Casimir inequalities for a spin-(1, ½, ½, ½) Heisenberg strip with four sites, one pentagon and one pendant spin per cell

Each cell n ∈ ℤ has spins aₙ, bₙ, cₙ and dₙ of lengths 1, ½, ½ and ½ (ħ = 1), and

H = Σₙ [2 aₙ·bₙ + 3 (aₙ·dₙ + cₙ·aₙ₊₁ + aₙ·aₙ₊₁ + dₙ·cₙ₊₁)].

Bound the ground-state energy per cell, e, in exact rationals by adding angular momenta.

Bounds and percentage ranges are rounded outwards (lower ends down, upper ends up), but a fraction's decimal after ≈ is rounded to the nearest. The gap and percentages come from the printed bounds.

Averaged over n, let x = ⟨aₙ·bₙ⟩, y = ⟨aₙ·dₙ + cₙ·aₙ₊₁⟩/2, z = ⟨aₙ·aₙ₊₁⟩ and u = ⟨dₙ·cₙ₊₁⟩, so that e = 2x + 6y + 3z + 3u. A block here is two groups of spins, with one coupling inside each and one between them. The pairs in a group of total length A add up to [A(A + 1) − Σs(s + 1)]/2, and groups of lengths A ≥ B have a scalar product in [−B(A + 1), AB]. A block's lowest level, averaged over its images under the lattice's symmetries, is a linear inequality on the means, and a linear program combines these.

Single bonds give x ≥ −1, y ≥ −1, z ≥ −2 and u ≥ −3/4, so e ≥ −2 − 6 − 6 − 9/4 = −65/4 = −16.25.

Blocks of three spins:
- c₂·(d₁ + a₃) ≥ −½×(3/2 + 1), so y + u ≥ −5/4 (the last optimum had −7/4).
- a₂·(a₁ + a₃) ≥ −1×(2 + 1), so z ≥ −3/2 (was −2).
Then e = 2x + 3y + 3(y + u) + 3z ≥ −2 − 3 − 15/4 − 9/2 = −53/4 = −13.25. An optimal point is x = −1, y = −1, z = −3/2, u = −1/4.

Blocks of four spins:
- a₂·(c₁ + b₂ + d₂) ≥ −1×(3/2 + 1), so x + 2y ≥ −5/2 (was −3).
- a₂·(a₁ + b₂ + a₃) ≥ −1×(5/2 + 1), so x + 2z ≥ −7/2 (was −4).
- a₂·(a₁ + c₁ + a₃) ≥ −1×(5/2 + 1), so y + 2z ≥ −7/2 (was −4).
Then e = (7/6)(x + 2y) + (5/6)(x + 2z) + (2/3)(y + 2z) + 3(y + u) ≥ −35/12 − 35/12 − 7/3 − 15/4 = −143/12 ≈ −11.9167. An optimal point is x = −5/6, y = −5/6, z = −4/3, u = −5/12.

Blocks of five spins:
- a₂·(c₁ + b₂ + d₂ + a₃) ≥ −1×(5/2 + 1), so x + 2y + z ≥ −7/2 (was −23/6).
- a₂·(a₁ + c₁ + b₂ + a₃) ≥ −1×(3 + 1), so x + y + 2z ≥ −4 (was −13/3).
Then e = (x + 2y + z) + (x + y + 2z) + 3(y + u) ≥ −7/2 − 4 − 15/4 = −45/4 = −11.25. An optimal point is x = −1, y = −2/3, z = −7/6, u = −7/12.

Blocks of six spins:
- a₂·(a₁ + c₁ + b₂ + d₂ + a₃) ≥ −1×(7/2 + 1), so x + 2y + 2z ≥ −9/2 (was −14/3).
Then e = (1/2)x + (3/2)(x + 2y + 2z) + 3(y + u) ≥ −1/2 − 27/4 − 15/4 = −11. An optimal point is x = −1, y = −1/2, z = −5/4, u = −3/4.

Bring in the uncoupled p = ⟨aₙ·cₙ + dₙ·aₙ₊₁⟩/2, q = ⟨bₙ·dₙ + cₙ·bₙ₊₁⟩/2, r = ⟨aₙ·bₙ₊₁ + bₙ·aₙ₊₁⟩/2 and t = ⟨aₙ·cₙ₊₁ + dₙ·aₙ₊₂⟩/2, which must cancel in the end:
- With a₁ + d₁ and b₁ + a₂ of lengths (½, ½), (½, 3/2), (3/2, ½) or (3/2, 3/2), 3 (a₁ + d₁)·(b₁ + a₂) + 5 a₁·d₁ + b₁·a₂ is at least −9/4 − 5 − 1 = −33/4, −15/4 − 5 + 1/2 = −33/4, −15/4 + 5/2 − 1 = −9/4 or −45/4 + 5/2 + 1/2 = −33/4, so 3x + 5y + 3z + 3p + 3q + r ≥ −33/4.
- With a₂ + b₂ of length ½ or 3/2, 3 (a₂ + b₂)·(a₁ + c₁ + d₂ + a₃) + 8 a₂·b₂ is at least −6 − 8 = −14 or −18 + 4 = −14, so 4x + 3y + 3z + 3q + 3r ≥ −7.
- With d₁ + a₂ + a₃ of length ½, 3/2 or 5/2, 3 c₂·(d₁ + a₂ + a₃) + d₁·a₂ + d₁·a₃ + a₂·a₃ is at least −9/4 − 2 = −17/4, −15/4 − 1/2 = −17/4 or −21/4 + 2 = −13/4, so 3y + z + 3u + 4p + t ≥ −17/4.
- With d₁ + a₃ of length ½ or 3/2, 3 c₂·(d₁ + a₃) + d₁·a₃ is at least −9/4 − 1 = −13/4 or −15/4 + 1/2 = −13/4, so 3y + 3u + t ≥ −13/4.
- With a₂ + a₃ of length 0, 1 or 2, −2 d₁·(a₂ + a₃) + a₂·a₃ is at least 0 − 2 = −2, −1 − 1 = −2 or −2 + 1 = −1, so z − 2p − 2t ≥ −2.
- With d₁ + a₂ of length ½ or 3/2, −3 b₁·(d₁ + a₂) + d₁·a₂ is at least −3/4 − 1 = −7/4 or −9/4 + 1/2 = −7/4, so p − 3q − 3r ≥ −7/4.
- b₁·d₁ ≤ ½×½, so q ≤ 1/4.
Then e = (108/167)(x + 2y + 2z) + (42/167)(3x + 5y + 3z + 3p + 3q + r) + (25/167)(4x + 3y + 3z + 3q + 3r) + (1/334)(3y + z + 3u + 4p + t) + (333/334)(3y + 3u + t) + (1/2)(z − 2p − 2t) + (39/167)(p − 3q − 3r) − (84/167)q ≥ −486/167 − 693/334 − 175/167 − 17/1336 − 4329/1336 − 1 − 273/668 − 21/167 = −1807/167 ≈ −10.8204. An optimal point is x = −271/334, y = −122/167, z = −186/167, u = −82/167, p = 19/668, q = 1/4, r = 229/668, t = 277/668.

All two-group blocks of up to six among nine consecutive spins (ordered a₁, b₁, c₁, d₁, a₂, …), with 21 unknowns, give e ≥ −9.9417 from 19 inequalities, a separate certificate that is not printed. The uncoupled p, q, r and t were picked with hindsight, by trying subsets of the means in this program's certificate.

From above, take products of blocks in which two groups at full length are coupled to their least total spin. The projection theorem gives the moments, and a bond between blocks has their product. Periods of 1 and 2 cells were searched.
- Single spins, repeated every two cells: point a₁, c₁, b₂, d₂ up and b₁, d₁, a₂, c₂ down. Then x = −1/2, y = −1/2, z = −1 and u = 1/4, so e ≤ −25/4 = −6.25.
- Pairs: nothing lower was found.
- Up to five spins, repeated every two cells: couple c₁ + b₂ + d₂ + a₃ (spin 5/2) with a₂ to total spin 3/2, pointing up, so that, for example, ⟨c₁·a₂⟩ = −7/10, ⟨a₂·a₃⟩ = −7/5, ⟨cᶻ₁⟩ = 21/50, ⟨aᶻ₃⟩ = 21/25 and ⟨aᶻ₂⟩ = −3/5; couple d₁ with c₂ to a singlet, so that ⟨d₁·c₂⟩ = −3/4; point b₁ down. Then x = (−21/50 − 7/10)/2 = −14/25, y = (−2×7/10 + 2×0)/4 = −7/20, z = (−63/125 − 7/5)/2 = −119/125 and u = (−3/4 + 441/2500)/2 = −717/2500, so e ≤ −17341/2500 = −6.9364.

Numerically, locally translation-invariant density matrices on 9 spins certify e ≥ −9.120 (0.7 s for the best cluster tried), and a matrix-product state of bond dimension 32 certifies e ≤ −8.654 (2 s). The gap between the rational bounds −9.9417 (from all two-group blocks) and −17341/2500 is 3.01, about 35% of |e| ≈ 8.654. By the numerical bounds, the rational lower bound's own error is 27 to 43% of that gap.

The matrix-product state has x = −0.7182, y = −0.6362, z = −0.8459, u = −0.2878, p = 0.1797, q = 0.2181, r = 0.3315 and t = 0.1136 (uncertified). Its excess over −1807/167 is the sum of each inequality's slack times its multiplier:

inequality | slack | multiplier | product
x + 2y + 2z ≥ −9/2 | 0.8176 | 108/167 | 0.5287
3x + 5y + 3z + 3p + 3q + r ≥ −33/4 | 1.9016 | 42/167 | 0.4782
4x + 3y + 3z + 3q + 3r ≥ −7 | 1.3297 | 25/167 | 0.1991
3y + z + 3u + 4p + t ≥ −17/4 | 1.4645 | 1/334 | 0.0044
3y + 3u + t ≥ −13/4 | 0.5916 | 333/334 | 0.5898
z − 2p − 2t ≥ −2 | 0.5675 | 1/2 | 0.2838
p − 3q − 3r ≥ −7/4 | 0.2809 | 39/167 | 0.0656
q ≤ 1/4 | 0.0319 | 84/167 | 0.0160

These products, from the rounded means, add up to 2.1656.

With coupling J on the y, z and u bonds, e = 2x + 2Jy + Jz + Ju. Keep to coupled pairs. Other blocks then matter too:
- a₂·(a₁ + c₁ + d₂ + a₃) ≥ −1×(3 + 1), so y + z ≥ −2.

J | optimal x, y, z, u | e ≥
0 to 4 | −1, −1/2, −5/4, −3/4 | −2 − 3J
4 to 8 | −1/2, −1/2, −3/2, −3/4 | −1 − (13/4)J